Quantum free energy of scalar vibrations on a two-dimensional net with coordination 4 and 6 at T = 1/10

The infinite net has sites A to E in each cell (r₁,r₂). The bonds are A–B, A–B(−1,0), A–C, A–E(0,−1), B–C, B–C(1,0), B–D, B–E(0,−1), C–D, C–D(−1,0), C–E, D–E and their translates, where a bare letter means cell 0. Each site has one displacement u, with mass 1 on A, D, E and 4 on B, C. Bonds have energy ½κ(u − u′)², with κ = 1 on every bond. With ħ and Boltzmann's constant 1, bound W, the excess of the quantum over the classical free energy per mode.

Bounds are rounded outwards (lower ones down, upper ones up), and the gaps between them come from the printed numbers. The factor by which the site weights grow is rounded up to a multiple of 1/2.

W is the mean of g = T ln(sinh y/y), y = 5√x, over the eigenvalues x = ω² of D, the matrix of force constants with each row divided by the mass of its site. As a sum of T ln(1 + x/ν²) over Matsubara frequencies ν, g(x) has derivatives of alternating sign. The absolute entries of D map the site weights (3, 1, 1, 3, 4) to (19, 21/4, 21/4, 19, 24), at most 13/2 times as much, so x ≤ 13/2.

Each of the two sites A and D has three springs to mass 4 and one spring to mass 1, so Dᵢᵢ = 4 and (D²)ᵢᵢ = 4² + 3×1/4 + 1 = 71/4.
Each of the two sites B and C has two springs to mass 4 and four springs to mass 1, so Dᵢᵢ = 3/2 and (D²)ᵢᵢ = (3/2)² + 2×1/16 + 4×1/4 = 27/8.
Site E has two springs to mass 4 and two springs to mass 1, so Dᵢᵢ = 4 and (D²)ᵢᵢ = 4² + 2×1/4 + 2×1 = 37/2.

For k = 0, 1, …, the moments mₖ = ⟨xᵏ⟩ begin 1, 3, 243/20, 2211/40, 85411/320, 171009/128, 17535063/2560, 182875891/5120. The means of (13/2 − x)xᵏ begin 7/2, 147/20, 237/10, 29561/320, 127649/320, 4696107/2560.

A Gauss, Radau or Lobatto rule replaces the spectrum by a few weighted nodes with the same moments up to order K, fixing none, one or both ends of x's range as nodes. The others are the roots of a polynomial that is orthogonal under the weight which vanishes at those ends. The rule integrates a Hermite interpolant of g, whose remainder has one sign, so rules with a node at 0 give lower bounds and the others upper bounds.
K = 1: Lobatto gives (7/13) g(0) + (6/13) g(13/2), so W ≥ 0.438.
   Gauss gives g(3), so W ≤ 0.581.
K = 2: Radau gives (7/27) g(0) + (20/27) g(81/20), so W ≥ 0.522.
   Radau gives (35/44) g(21/10) + (9/44) g(13/2) ≈ 0.364 + 0.195, so W ≤ 0.559.
K = 3: Lobatto gives 0.1878 g(0) + 0.6959 g(158/49) + (809/6955) g(13/2) ≈ 0 + 0.4238 + 0.1106, so W ≥ 0.534.
   Gauss, from the roots of 420x² − 2510x + 2427, gives 0.49665 g(1.2132) + 0.50335 g(4.763) ≈ 0.1544 + 0.3941, so W ≤ 0.549.
K = 4: Radau, from the roots of 38832x² − 275492x + 400263, gives 0.1139 g(0) + 0.49049 g(2.0388) + 0.395593 g(5.05563) ≈ 0 + 0.21977 + 0.32160, so W ≥ 0.5413.
   Radau, from the roots of 185136x² − 954422x + 750651, gives 0.4103 g(0.9684) + 0.5320 g(4.187) + 0.05774 g(13/2) ≈ 0.1081 + 0.3837 + 0.0549, so W ≤ 0.5467.
K = 5: Lobatto, from the roots of 279312x² − 1768368x + 2191565, gives 0.09074 g(0) + 0.4339 g(1.691) + 0.44286 g(4.6402) + 0.03252 g(13/2) ≈ 0 + 0.1708 + 0.3410 + 0.0309, so W ≥ 0.5427.
   Gauss, from the roots of 10942992x³ − 97279392x² + 230196523x − 113518839, gives 0.288576 g(0.6671) + 0.406187 g(2.9486) + 0.305237 g(5.274) ≈ 0.05723 + 0.23325 + 0.25483, so W ≤ 0.5454.

Gaps are relative to the last row's midpoint, W ≈ 0.544, and some odd K are skipped.
K | W ≥ | W ≤ | gap/W
6 | 0.5438 | 0.5451 | 0.24%
7 | 0.54407 | 0.54465 | 0.11%
8 | 0.54432 | 0.54459 | 0.050%
10 | 0.544446 | 0.544506 | 0.011%
12 | 0.544462 | 0.544481 | 0.0035%
14 | 0.5444702 | 0.5444755 | 0.00097%
16 | 0.5444720 | 0.5444737 | 0.00031%
18 | 0.54447258 | 0.54447306 | 8.8×10⁻⁵%
These rules and 20 exact moments took 0.2 s. The Wigner–Kirkwood series begins with about 1.250 − 4.219 + 30.46 − 275.8 ≈ −248.3, with growing terms. Over a range of T, K = 8 gives:
T | W ≥ | W ≤
2/5 | 0.265899 | 0.265900
1/5 | 0.411086 | 0.411095
1/10 | 0.54432 | 0.54459
1/20 | 0.6439 | 0.6452
1/40 | 0.7104 | 0.7128

Doubling the mass of every D changes the moments to 1, 13/5, 47/5, 3169/80, 11597/64, …, and K = 18 then gives 0.49446202 ≤ W′ ≤ 0.49446227. The reduced isotopic partition-function ratio r per D has ln r = 5(W − W′)/T, so 2.500515 ≤ ln r ≤ 2.500552, where Bigeleisen and Mayer's first-order formula gives 8.33.